Driven Jaynes–Cummings model: fifth level of a sector

A doublet (σz = ±1, σ₊ = σ₋† = |↑⟩⟨↓|) couples to an untruncated oscillator a. In units of a's quantum,
H = a†a + 2.5σz + 0.8(aσ₊ + a†σ₋) + 1.5(σ₊ + σ₋).
Enclose the fifth-lowest eigenvalue E among the states that H connects to |0,↓⟩ (no quanta).

Bounds are rounded outwards (lower ones down, upper ones up). Gaps and percentage errors come from the printed numbers.

aσ₊ annihilates |0,↓⟩, and σ₊ and a†σ₋ alternately generate |0,↓⟩, |0,↑⟩, |1,↓⟩, |1,↑⟩, |2,↓⟩, …. In this chain d(n) = ⟨n|H|n⟩ and β(n) = ⟨n−1|H|n⟩², counting sites from 0.
|j,↓⟩: d(2j) = j − 2.5, β(2j) = 0.64j.
|j,↑⟩: d(2j+1) = j + 2.5, β(2j+1) = 2.25.
Thus d = −2.5, 2.5, −1.5, 3.5, −0.5, 4.5, 0.5, 5.5, … and β = 0, 2.25, 0.64, 2.25, 1.28, 2.25, 1.92, 2.25, ….

For any weight q > 0, a link can lower the energy by at most qψ(n)² + (β/q)ψ(n−1)², by a completed square. So H ≥ diag R, with R(n) = d(n) − q(n) − β(n+1)/q(n+1) and q(0) = 0. For the tail, q(2j) = 0.25j and q(2j+1) = 4 give
R(2j) = j − 2.5 − 0.25j − 0.5625 = 0.75j − 3.0625,
R(2j+1) = j + 2.5 − 4 − 2.56 = j − 4.06.
Beyond site 14, R(n) ≥ R(16) = 2.9375 ≥ x = 0.622, so there the pivots of H − x, eliminated inwards by p(n) = d(n) − x − β(n+1)/p(n+1), are at least q(n). From q(15) = 4, rounding down:
p(14): 3.878 − 2.25/4 → 3.315
p(13): 7.878 − 4.48/3.315 → 6.526
p(12): 2.878 − 2.25/6.526 → 2.533
p(11): 6.878 − 3.84/2.533 → 5.362
p(10): 1.878 − 2.25/5.362 → 1.458
p(9): 5.878 − 3.2/1.458 → 3.683
p(8): 0.878 − 2.25/3.683 → 0.267
p(7): 4.878 − 2.56/0.267 → −4.711
p(6): −0.122 + 2.25/4.711 → 0.355
p(5): 3.878 − 1.92/0.355 → −1.531
p(4): −1.122 + 2.25/1.531 → 0.347
p(3): 2.878 − 1.28/0.347 → −0.811
p(2): −2.122 + 2.25/0.811 → 0.652
p(1): 1.878 − 0.64/0.652 → 0.896
p(0): −3.122 − 2.25/0.896 → −5.634
With four negative pivots, Sylvester's law of inertia allows at most four levels below x, so E ≥ 0.622.

Cutting the chain after site 14 can only raise each level (Ritz). At x = 0.624, rounding up:
p(14): 3.876 → 3.876
p(13): 7.876 − 4.48/3.876 → 6.721
p(12): 2.876 − 2.25/6.721 → 2.542
p(11): 6.876 − 3.84/2.542 → 5.366
p(10): 1.876 − 2.25/5.366 → 1.457
p(9): 5.876 − 3.2/1.457 → 3.68
p(8): 0.876 − 2.25/3.68 → 0.265
p(7): 4.876 − 2.56/0.265 → −4.784
p(6): −0.124 + 2.25/4.784 → 0.347
p(5): 3.876 − 1.92/0.347 → −1.657
p(4): −1.124 + 2.25/1.657 → 0.234
p(3): 2.876 − 1.28/0.234 → −2.594
p(2): −2.124 + 2.25/2.594 → −1.256
p(1): 1.876 + 0.64/1.256 → 2.386
p(0): −3.124 − 2.25/2.386 → −4.067
Five are negative, so E < 0.624.

Likewise, with more digits and enough sites to converge, for levels 1 to 6:
level | uncoupled | lower | upper
1 | −2.5 | −2.9622 | −2.9621
2 | −1.5 | −2.0680 | −2.0679
3 | −0.5 | −1.1727 | −1.1726
4 | 0.5 | −0.2760 | −0.2759
5 | 1.5 | 0.6224 | 0.6225
6 | 2.5 | 1.5225 | 1.5226
Levels 1 and 2 stay at least 0.894 apart.

Levels 4 to 6 have the mean spacing D ≈ 0.899. Each row is a separate certificate, whose pivots keep more digits than the worked ones.
last site kept | lower (pivots) | upper (chain cut there) | gap/D | time
4 | −2.06 (tail) | 4.21 | 7.0 | 2 ms
6 | −1.06 (tail) | 3.00 | 4.5 | 2 ms
8 | −0.06 (tail) | 1.11 | 1.3 | 3 ms
11 | 0.607 | 0.635 | 0.031 | 4 ms
14 | 0.622376 | 0.622442 | 7.3e-5 | 3 ms
17 | 0.622410912 | 0.622410996 | 9.3e-8 | 3 ms
(tail): set by the least R further out.

The uncertified eigenvector's largest weights are 56% on |4,↓⟩, 15% on |3,↓⟩ and 14% on |5,↓⟩, with ⟨a†a⟩ ≈ 3.95 and ⟨σz⟩ ≈ −0.739. Second-order perturbation theory about site 8 gives 1.5 − 2.56/4 − 2.25/5 ≈ 0.410, which is too low by 24% of D.